An organic radical with 9 nuclei, in a field

An electron spin 1/2 has H = 100 Sᶻ + Σ A S·I (model values, MHz) with 1 × ¹⁴N (I = 1, A = 60), 3 × ²H (I = 1, A = 10), 3 × ¹H (I = 1/2, A = 6), 1 × ²H (I = 1, A = 4) and 1 × ¹H (I = 1/2, A = −12). Bound the lowest energy E at M = Sᶻ + Σ Iᶻ = −11/2, 1/2 and 11/2.

Bounds are rounded outwards (lower ones down, upper ones up), and the pieces' minima and the coefficients in Hψ/ψ are rounded down. Gains and percentages come from the printed bounds.

A star of bonds has no sign problem, so by Perron–Frobenius each group's total spin K is maximal in the lowest state, K = (1, 3, 3/2, 1, 1/2). Give each a piece A S·K + βSᶻ − μm, with m = Sᶻ + Kᶻ. These sum to H − μM if Σβ = 100 + 4μ, and then E ≥ μM + the sum of their minima. Their lower Breit–Rabi levels are −A/4 − μm − ½√(A²(K+½)² + 2Aβm + β²), or AK/2 ± β/2 − μm in the stretched states m = ±(K+½). With μ = 0, β = (80, 7, 8, 5, 0) gives E ≥ −84.463 − 22.650 − 10.218 − 5.500 − 3.000 = −125.831 at every M.

Barta's bound is E ≥ min Hψ/ψ for any ψ > 0, with the off-diagonal elements made negative. View a group as 2K qubits with n up, and take ψ = Π zⁿ. To the diagonal energy, flip-flops add −Σ|A|z(2K − n)/2 with the electron up, and −Σ|A|n/(2z) with it down.

M = −11/2. The basis state Sᶻ = −1/2, Kᶻ = (1, −3, −3/2, −1, −1/2) gives E ≤ −(100 + 60×1 − 10×3 − 6×3/2 − 4×1 + 12×1/2)/2 = −61.5. With μ = −13 the minima are:
  A = 60, β = 42.8, at m = −1/2: −15 − 6.5 − ½√(90² − 2568 + 42.8²) ≥ −64.407
  A = 10, β = 31.9, at m = −5/2: −2.5 − 32.5 − ½√(35² − 1595 + 31.9²) ≥ −47.725
  A = 6, β = −1.3, at m = −2 (stretched): 4.5 + 0.65 − 26 ≥ −20.850
  A = 4, β = −8.3, at m = −1/2: −1 − 6.5 − ½√(6² + 33.2 + 8.3²) ≥ −13.376
  A = −12, β = −17.1, at m = −1 (stretched): −3 + 8.55 − 13 ≥ −7.450
So E ≥ −64.407 − 47.725 − 20.850 − 13.376 − 7.450 + 71.5 = −82.308. With z = (1.53, 0.112, 0.0644, 0.042, 1), Hψ/ψ is at least:
  electron up, Σn = 1: −100.408 + 75.9n₁ + 5.56n₂ + 3.193n₃ + 2.084n₄, least at (0, 0, 0, 0, 1): −100.408
  electron down, Σn = 2: −1.5 − 49.608n₁ − 49.643n₂ − 49.584n₃ − 49.62n₄, least at (0, 2, 0, 0, 0): −100.786
So E ≥ −100.786 by Barta. Diagonalizing 19 states certifies [−79.3787, −79.3786], with ⟨Kᶻ⟩ ≈ (0.76, −2.93, −1.49, −1.00, −0.49).

M = 1/2. The basis state Sᶻ = −1/2, Kᶻ = (1, 3, −3/2, −1, −1/2) gives E ≤ −(100 + 60×1 + 10×3 − 6×3/2 − 4×1 + 12×1/2)/2 = −91.5. With μ = −3 the minima are:
  A = 60, β = 45, at m = 1/2: −15 + 1.5 − ½√(90² + 2700 + 45²) ≥ −70.124
  A = 10, β = 26, at m = −1/2: −2.5 − 1.5 − ½√(35² − 260 + 26²) ≥ −24.255
  A = 6, β = 15, at m = −1: −1.5 − 3 − ½√(12² − 180 + 15²) ≥ −11.374
  A = 4, β = 7, at m = −1/2: −1 − 1.5 − ½√(6² − 28 + 7²) ≥ −6.275
  A = −12, β = −5, at m = −1 (stretched): −3 + 2.5 − 3 ≥ −3.500
So E ≥ −70.124 − 24.255 − 11.374 − 6.275 − 3.500 − 1.5 = −117.028. With z = (1.8, 1.9, 1, 1, 1), Hψ/ψ is at least:
  electron up, Σn = 7: −182.5 + 84n₁ + 14.5n₂ + 6n₃ + 4n₄, least at (0, 1, 3, 2, 1): −142
  electron down, Σn = 8: −1.5 − 46.667n₁ − 7.632n₂ − 6n₃ − 4n₄, least at (2, 6, 0, 0, 0): −140.626
So E ≥ −142 by Barta. Diagonalizing 137 states certifies [−103.817, −103.816], with ⟨Kᶻ⟩ ≈ (0.90, 2.51, −1.05, −0.95, −0.49).

M = 11/2. The basis state Sᶻ = −1/2, Kᶻ = (1, 3, 3/2, 1, −1/2) gives E ≤ −(100 + 60×1 + 10×3 + 6×3/2 + 4×1 + 12×1/2)/2 = −104.5. With μ = 3 the minima are:
  A = 60, β = 82, at m = 1/2: −15 − 1.5 − ½√(90² + 4920 + 82²) ≥ −86.757
  A = 10, β = 7, at m = 5/2: −2.5 − 7.5 − ½√(35² + 350 + 7²) ≥ −30.150
  A = 6, β = 8, at m = 1: −1.5 − 3 − ½√(12² + 96 + 8²) ≥ −13.218
  A = 4, β = 6, at m = 1/2: −1 − 1.5 − ½√(6² + 24 + 6²) ≥ −7.399
  A = −12, β = 9, at m = −1 (stretched): −3 − 4.5 + 3 ≥ −4.500
So E ≥ −86.757 − 30.150 − 13.218 − 7.399 − 4.500 + 16.5 = −125.524. With z = (2.77, 21.6, 36.7, 55.6, 1), Hψ/ψ is at least:
  electron up, Σn = 12: −1371.4 + 113.1n₁ + 113n₂ + 113.1n₃ + 113.2n₄, least at (2, 6, 3, 0, 1): −127.9
  electron down, Σn = 13: −1.5 − 40.831n₁ − 5.232n₂ − 3.082n₃ − 2.036n₄, least at (2, 6, 3, 2, 0): −127.872
So E ≥ −127.9 by Barta. Diagonalizing 19 states certifies [−114.9459, −114.9458], with ⟨Kᶻ⟩ ≈ (0.95, 2.99, 1.50, 1.00, −0.49).

Each bound's distance from the upper end of E's enclosure, relative to that end's gain below the basis state. The last two bounds optimize a log ψ that is quadratic in the n's:
M | gain | pieces | Barta | quadratic, lower | quadratic, upper
−11/2 | 17.8786 | 16% | 120% | −79.3787 (<0.01%) | −79.3786 (<0.01%)
1/2 | 12.316 | 107% | 310% | −105.67 (15%) | −103.773 (0.35%)
11/2 | 10.4458 | 101% | 124% | −114.9459 (<0.01%) | −114.9458 (<0.01%)